Lower bounds from spin-reflection positivity for a C₁₂H₁₂ hydrocarbon with one square in the Hubbard model

The molecule is C₁₂H₁₂, with the SMILES C=CC=CC=C(C=C)C1=CC=C1. Its 12 carbons, numbered in that order, have one π orbital each, and the 12 bonds are 1–2–…–8, 9–10–11–12, 6–9 and 9–12. The Hamiltonian is H = −t Σ hᵢⱼ + U Σ nᵢ↑nᵢ↓, where hᵢⱼ = Σσ (c†ᵢσ cⱼσ + h.c.) hops along a bond. Here t = 1 and U = 1, so energies are in units of t.

E(M) is the lowest energy of this finite lattice model with 12 π electrons and Sᶻ = M, that is, with total spin at least M. We certify these energies and the spin gap.

Bounds are rounded outwards (lower ones down, upper ones up), unless marked ≈. Differences and percentages come from the printed numbers, and errors marked < are rounded up.

Atoms 1, 3, 5, 7, 9 and 11 form one sublattice, against six in the other, and we start from half the difference, M = 0. Exchange particles and holes for the down spins, with a sign on one sublattice. A state becomes a 924×924 matrix W, indexed by the occupations a of six up electrons and b of six down holes. H acts as L(W) = TW + WT + D∘W, where T is the spinless hopping, ∘ multiplies entries, and D(a, b) = 6 − a·b. The cross term is minus a Gram matrix.

Replacing a Hermitian W by |W| can't raise that term and changes no other, so some lowest state has W₀ ⪰ 0 (Lieb). If W ≻ 0 and L(W) ⪰ eW, then E(0) tr(W₀W) = tr(W₀L(W)) ≥ e tr(W₀W). This matrix form of Barta's bound needs only 924×924 factorizations for 853,776 amplitudes. The Hückel levels are ±2.285, ±1.798, ±1.513, ±1, ±0.509 and 0 (twice). W = 1 has L(W) = 2T, so the lowest six give e ≈ 2×(−7.105) = −14.210. The best determinant found gives −11.41820 and a converged Lanczos vector −11.63163. Errors below are measured from the latter, as shares of the correlation energy between the two, 0.21343.

The matrix exp(−βT) is a projected spin-density-wave state, and multiplying its entries by exp(−gD), a Gutzwiller factor, keeps it positive. With tr W² = 1 and δ = 10⁻⁷ added to the diagonal, the largest e and the Rayleigh quotient bracket E(0) (a dash is below −100):

β | g = 0 | g = 0.05 | g = 0.1 | g = 0.2 | g = 0.3
0.3 | [−12.8, −6.5] | [−12.9, −6.2] | [−12.9, −6.0] | [−13.0, −5.6] | [−13.1, −5.1]
0.5 | [−12.31, −8.9] | [−12.35, −8.7] | [−12.40, −8.5] | [−12.51, −8.0] | [−12.61, −7.5]
0.7 | [−12.15, −10.1] | [−12.09, −10.0] | [−12.12, −9.9] | [−12.22, −9.5] | [−12.33, −9.1]
1.5 | [–, −11.31] | [−35, −11.35] | [−16.9, −11.37] | [−11.80, −11.32] | [−11.91, −11.17]
3 | [–, −11.40] | [−52, −11.49] | [−29, −11.553] | [−20.0, −11.594] | [−18.6, −11.52]
10 | [–, −11.38] | [–, −11.47] | [−96, −11.545] | [−64, −11.598] | [−49, −11.546]

The best lower bound here, at β = 1.5 and g = 0.2, errs by 79%, and the best upper bound, at β = 10 and g = 0.2, by 16%. The latter state's own lower bound is worse than that of W = 1. Lanczos vectors grown from W = 1 needn't be positive, so δ is tuned for their lower bounds.

steps | least eigenvalue of W | δ | E(0) ≥ | error | E(0) ≤ | error
4 | −0.03 | 0.1 | −12.89 | 590% | −9.067 | >1000%
8 | −0.01 | 0.03 | −11.83 | 93% | −11.344 | 135%
12 | −0.01 | 0.1 | −12.27 | 299% | −11.601 | 14%
16 | −8×10⁻⁴ | 0.03 | −12.37 | 346% | −11.6297 | 0.90%
24 | −6×10⁻⁵ | 0.001 | −11.679 | 22% | −11.63161 | 0.0094%
32 | −7×10⁻⁶ | 10⁻⁴ | −11.646 | 6.7% | −11.63163 | <0.005%

After 82 Lanczos steps, W's eigenvalues begin 0.686, 0.686, 0.089, 0.089 and 0.081, and 46 of the 924 are below 10⁻⁷. With δ = 10⁻⁷ it proves −11.63164 ≤ E(0) ≤ −11.63163, in 9.0 s. Other sectors go the same way.

M | size of W | free electrons | E(M) ≥ | E(M) ≤ | E(M) − E(M − 1)
0 | 924 | −14.210 | −11.6317 | −11.6316 | –
1 | 792 | −14.210 | −11.6073 | −11.6072 | [0.0243, 0.0245]
2 | 495 | −13.192 | −10.7818 | −10.7817 | [0.8254, 0.8256]
3 | 220 | −11.192 | −9.1560 | −9.1559 | [1.6257, 1.6259]
4 | 66 | −8.166 | −6.6696 | −6.6695 | [2.4863, 2.4865]
5 | 12 | −4.570 | −3.7759 | −3.7758 | [2.8936, 2.8938]
6 | 1 | 0.000 | 0.0000 | 0.0000 | [3.7758, 3.7759]

So the ground state is a singlet, and the lowest state of higher spin is 0.0243 to 0.0245 above it, against 0.000 for free electrons.